Excited levels of a Navarro–Frenk–White halo, bounded by tangent power laws

In the continuum in three dimensions, H = −½∇² + V(r) (ħ = 1, unit mass), with V(r) = −200 ln(1 + r)/r. A level (n,ℓ) has n radial nodes and angular momentum ℓ. Bound (0,5), (1,4), (3,1), (2,3), (4,0), (0,8), (2,8), (8,1) and (0,20), with errors relative to each level's binding energy.

Bounds are rounded outwards (lower ones down, upper ones up). Errors and gaps come from the printed numbers.

Here V′ = 200(ln(1 + r)/r − 1/(1 + r))/r is positive, and V″ = 200(2 + 3r)/(r²(1 + r)²) − 400 ln(1 + r)/r³. If V is a convex function of h(r), each tangent c + a h lies below V and bounds every level from below, by min–max. Concavity gives upper bounds. Any contact radius t is valid. The tables round the best t, and give the tangent's a and c, the level in the potential a h, and the bound that results. Errors are measured from the middle of the node count's intervals, in the last table.

For h = −1/r, rV″ + 2V′ = 200/(1 + r)² is positive, so V is convex in h. Then a = 200(ln(1 + t) − t/(1 + t)) and c = −200/(1 + t). The Coulomb levels give E ≥ c − 0.5a²/N², with N = n + ℓ + 1. This is best where t³V′ = 200t(ln(1 + t) − t/(1 + t)) equals N².
level | N | t | a | c | level of a h | lower | error
(0,5) | 6 | 0.97 | 37.13 | −101.52 | −19.15 | −120.7 | 1.4%
(1,4) | 6 | 0.97 | 37.13 | −101.52 | −19.15 | −120.7 | 4.3%
(3,1) | 5 | 0.83 | 30.15 | −109.3 | −18.2 | −128 | 12%
(2,3) | 6 | 0.97 | 37.13 | −101.52 | −19.15 | −120.7 | 7.3%
(4,0) | 5 | 0.83 | 30.15 | −109.3 | −18.2 | −128 | 16%
(0,8) | 9 | 1.39 | 57.941 | −83.682 | −20.723 | −104.5 | 1.1%
(2,8) | 11 | 1.68 | 71.79 | −74.63 | −21.30 | −96.0 | 4.8%
(8,1) | 10 | 1.54 | 65.17 | −78.74 | −21.24 | −100.0 | 20%
(0,20) | 21 | 3.2 | 134.636 | −47.619 | −20.552 | −68.18 | 0.56%

For h = r², rV″ − V′ = 200(3 + 4r)/(r(1 + r)²) − 600 ln(1 + r)/r² is negative, so V is concave in h. Then a = 100(ln(1 + t)/t − 1/(1 + t))/t² and c = 100/(1 + t) − 300 ln(1 + t)/t. The oscillator gives E ≤ c + M√(0.5a), with M = 4n + 2ℓ + 3. This is best where t³V′ = 200t(ln(1 + t) − t/(1 + t)) equals 0.25M².
level | M | t | a | c | level of a h | upper | error
(0,5) | 13 | 1.04 | 18.06 | −156.64 | 39.06 | −117.5 | 1.3%
(1,4) | 15 | 1.18 | 14.49 | −152.26 | 40.37 | −111.8 | 3.4%
(3,1) | 17 | 1.32 | 11.85 | −148.16 | 41.38 | −106.7 | 6.4%
(2,3) | 17 | 1.32 | 11.85 | −148.16 | 41.38 | −106.7 | 5.1%
(4,0) | 19 | 1.47 | 9.730 | −144.05 | 41.91 | −102.1 | 7.4%
(0,8) | 19 | 1.47 | 9.730 | −144.05 | 41.91 | −102.1 | 1.2%
(2,8) | 27 | 2.1 | 4.902 | −129.37 | 42.27 | −87.1 | 4.9%
(8,1) | 37 | 2.8 | 2.725 | −116.72 | 43.19 | −73.5 | 12%
(0,20) | 43 | 3.3 | 1.9233 | −109.346 | 42.167 | −67.17 | 0.93%

For h = r, V″ = 200(2 + 3r)/(r²(1 + r)²) − 400 ln(1 + r)/r³ is negative, so V is concave in h. Then a = 200(ln(1 + t)/t − 1/(1 + t))/t and c = 200/(1 + t) − 400 ln(1 + t)/t. By scaling, E ≤ c + 0.5ε(2a)^(2/3), where ε is a node-count bound for −∇² + r.
level | ε | t | a | c | level of a h | upper | error
(0,5) | 6.4931 | 1.02 | 38.091 | −176.715 | 58.343 | −118.37 | 0.56%
(1,4) | 6.9993 | 1.13 | 35.336 | −173.76 | 59.82 | −113.9 | 1.6%
(3,1) | 7.4057 | 1.22 | 33.32 | −171.39 | 60.86 | −110.5 | 3.1%
(2,3) | 7.5047 | 1.24 | 32.896 | −170.87 | 61.15 | −109.7 | 2.5%
(4,0) | 7.9442 | 1.34 | 30.91 | −168.31 | 62.10 | −106.2 | 3.7%
(0,8) | 8.3982 | 1.45 | 28.942 | −165.564 | 62.834 | −102.73 | 0.57%
(2,8) | 10.383 | 1.96 | 22.023 | −153.90 | 64.75 | −89.1 | 2.7%
(8,1) | 12.4 | 2.6 | 16.53 | −141.51 | 63.86 | −77.6 | 7.1%
(0,20) | 14.553 | 3.3 | 12.6937 | −130.290 | 62.854 | −67.43 | 0.55%

A validated node count gives the true levels. They are shown with the gap between the best bounds above, the uncertified mean radius, and the local power 1 + rV″/V′ there:
level | E between | envelope gap | ⟨r⟩ | power
(0,5) | −119.035 and −119.034 | 2.0% | 1.03 | 0.28
(1,4) | −115.76 and −115.75 | 5.9% | 1.15 | 0.24
(3,1) | −114.04 and −114.03 | 15% | 1.25 | 0.21
(2,3) | −112.49 and −112.48 | 9.8% | 1.27 | 0.20
(4,0) | −110.24 and −110.23 | 20% | 1.38 | 0.17
(0,8) | −103.320 and −103.319 | 1.7% | 1.45 | 0.15
(2,8) | −91.59 and −91.58 | 7.5% | 1.99 | 0.03
(8,1) | −83.54 and −83.53 | 27% | 2.61 | −0.07
(0,20) | −67.804 and −67.803 | 1.1% | 3.31 | −0.15

Of the eight steps between these levels in order of energy, the envelopes prove (4,0) < (0,8), (0,8) < (2,8) and (8,1) < (0,20). Convexity in −1/r itself (Baumgartner–Grosse–Martin) puts (1,4) above (0,5), (2,3) above (1,4) and (4,0) above (3,1), in fact by 3.3, 3.3 and 3.8. Concavity in r² puts (3,1) below (2,3), in fact by 1.6.